Band bottom of a base-centred orthorhombic array of quantum dots with space group Cmce

A particle in the infinite continuum has H = −∇²/(4π²) + V. The cell is spanned by perpendicular vectors of lengths 1, 0.8 and 1.25, with the extra translation (1/2, 1/2, 0). With centres in fractional coordinates, V = −2.5 in balls of radius 0.14 centred at (0, 0.2, 0.65), (0, 0.3, 0.15), (0, 0.7, 0.85) and (0, 0.8, 0.35); and V = 0 elsewhere. Bound its least energy E₀.

Bounds are rounded outwards (lower ones down, upper ones up), and each term in a sum's upper bound is rounded up. Percentage widths come from the printed numbers.

The balls fill f = 8×(4π/3)×0.14³ ≈ 0.0919523 of the cell. So ⟨V⟩ ≈ −0.229881, its variance is σ² ≈ 0.52186, and −2.5 ≤ E₀ ≤ −0.2298. Wave vectors are listed in the reciprocal basis, so exp(2πi G·r) is periodic for integers G = (h, j, l) with h + j even, and |G|² = h² + 1.5625j² + 0.64l². The ground state is periodic, and every wave but the constant has kinetic energy t = |G|² ≥ 0.64. Temple's bound fails, since 0.64 − 2.5 doesn't exceed ⟨V⟩. Capping all those t at 0.64 lowers H to 0.64 + V minus 0.64 times the projector on the constant. So E is a lower bound if 0.64 + V − E is positive, with harmonic mean at least 0.64. At E = −1.936 that mean is 1/(0.0919523/0.076 + 0.9080477/2.576) ≈ 0.64004.

The Fourier coefficients are V(G) = V f F S, where F = 3(sin x − x cos x)/x³ at x = 2π|G| × radius, and S is the mean of exp(−2πi G·r) over the centres. Let w sum |V(G)|² over a set of equivalent G, so that by Parseval the w total σ². Among the first shells, it vanishes for (0, 0, 1), (1, 1, 0), (2, 0, 1) and (0, 0, 3). Off the constant, H ≥ t − 2.5, so by the Schur complement any E below −1.86 with Σ w/(t − 2.5 − E) ≤ ⟨V⟩ − E is a lower bound. Try E = −1.8601, with F and w calculated from unrounded values:

G | count | t | x | F | S | w | w/(t − 0.6399) ≤
(0, 0, 2) | 2 | 2.56 | 1.41 | 0.815 | −0.309 | 0.00671 | 0.00350
(1, 1, 1) | 8 | 3.2025 | 1.57 | 0.773 | −0.182 | 0.00834 | 0.00326
(2, 0, 0) | 2 | 4 | 1.76 | 0.723 | 1 | 0.05522 | 0.01644
(1, 1, 2) | 8 | 5.1225 | 1.99 | 0.656 | −0.905 | 0.14875 | 0.03319

The remaining 0.30284, or 58% of σ², has t ≥ 6.25 and adds at most 0.05399. The total, 0.11038, is under ⟨V⟩ − E ≥ 1.63021, so E₀ ≥ −1.8601, which beats −1.936.

In real space, cut out a ball of radius 0.235 around each dot, with a free (Neumann) wall, which can only lower the energy. These don't overlap, and H ≥ 0 between them. At E = −0.628 the radial solution sin(qr)/r has q ≈ 8.5967, no node, and u′/u ≈ −3.8356 at r = 0.14. The outer solution, with decay rate 4.9792 and no slope at the wall, has the lower value −3.8364 there. Joined, they make a positive u with Hu ≥ Eu, so E₀ ≥ −0.628, which is better than −1.8601.

Now keep all waves below t = Λ, and write [g] for a function's matrix in them. Schur's bound subtracts ([V²] − [V]²)/(Λ − 2.5 − E) from [V]. Capping the kinetic energy at Λ replaces [V] by [1/(Λ + V − E)]⁻¹ − Λ + E, since a positive g is at least [1/g]⁻¹. Either way, E is a lower bound if t plus that matrix has no eigenvalue below E.

waves | Λ | Ritz (upper) | Schur | capped | width/(⟨V⟩ − E₀) | time
1 | 0.640 | −0.22 | −2.14 | −1.94 | 1896% | 12 ms
17 | 4 | −0.23 | −0.51 | −0.48 | 276% | 7 ms
43 | 8.32 | −0.297 | −0.368 | −0.355 | 64% | 9 ms
157 | 17.6 | −0.317 | −0.332 | −0.330 | 14% | 51 ms
399 | 33.3 | −0.3192 | −0.3249 | −0.3247 | 6.1% | 0.3 s
979 | 61.6 | −0.3206 | −0.3225 | −0.3225 | 2.1% | 2.8 s

So −0.3225 ≤ E₀ ≤ −0.3206. The table's percentages take ⟨V⟩ − E₀ as 0.090719. From 157 waves on, the width falls about as Λ^−1.5. The Ritz state has kinetic energy 0.12, and 18% of its weight in the balls, which fill 9.2%.

Second-order perturbation theory has Σw/t ≈ 0.00262 + 0.00260 + 0.01381 + 0.02904, plus at most 0.04846. Its energy, in [−0.3265, −0.2779], isn't placed on either side of E₀ by these bounds.

At other strengths:

V scaled by | ⟨V⟩ | capped, one wave | E₀ from 399 waves
−1 | 0.2299 | 0.0475 | [0.1752, 0.1778]
0.25 | −0.0575 | −0.1845 | [−0.06218, −0.06192]
1 | −0.2299 | −1.9360 | [−0.3247, −0.3192]
4 | −0.9195 | −9.4225 | [−3.88, −3.71]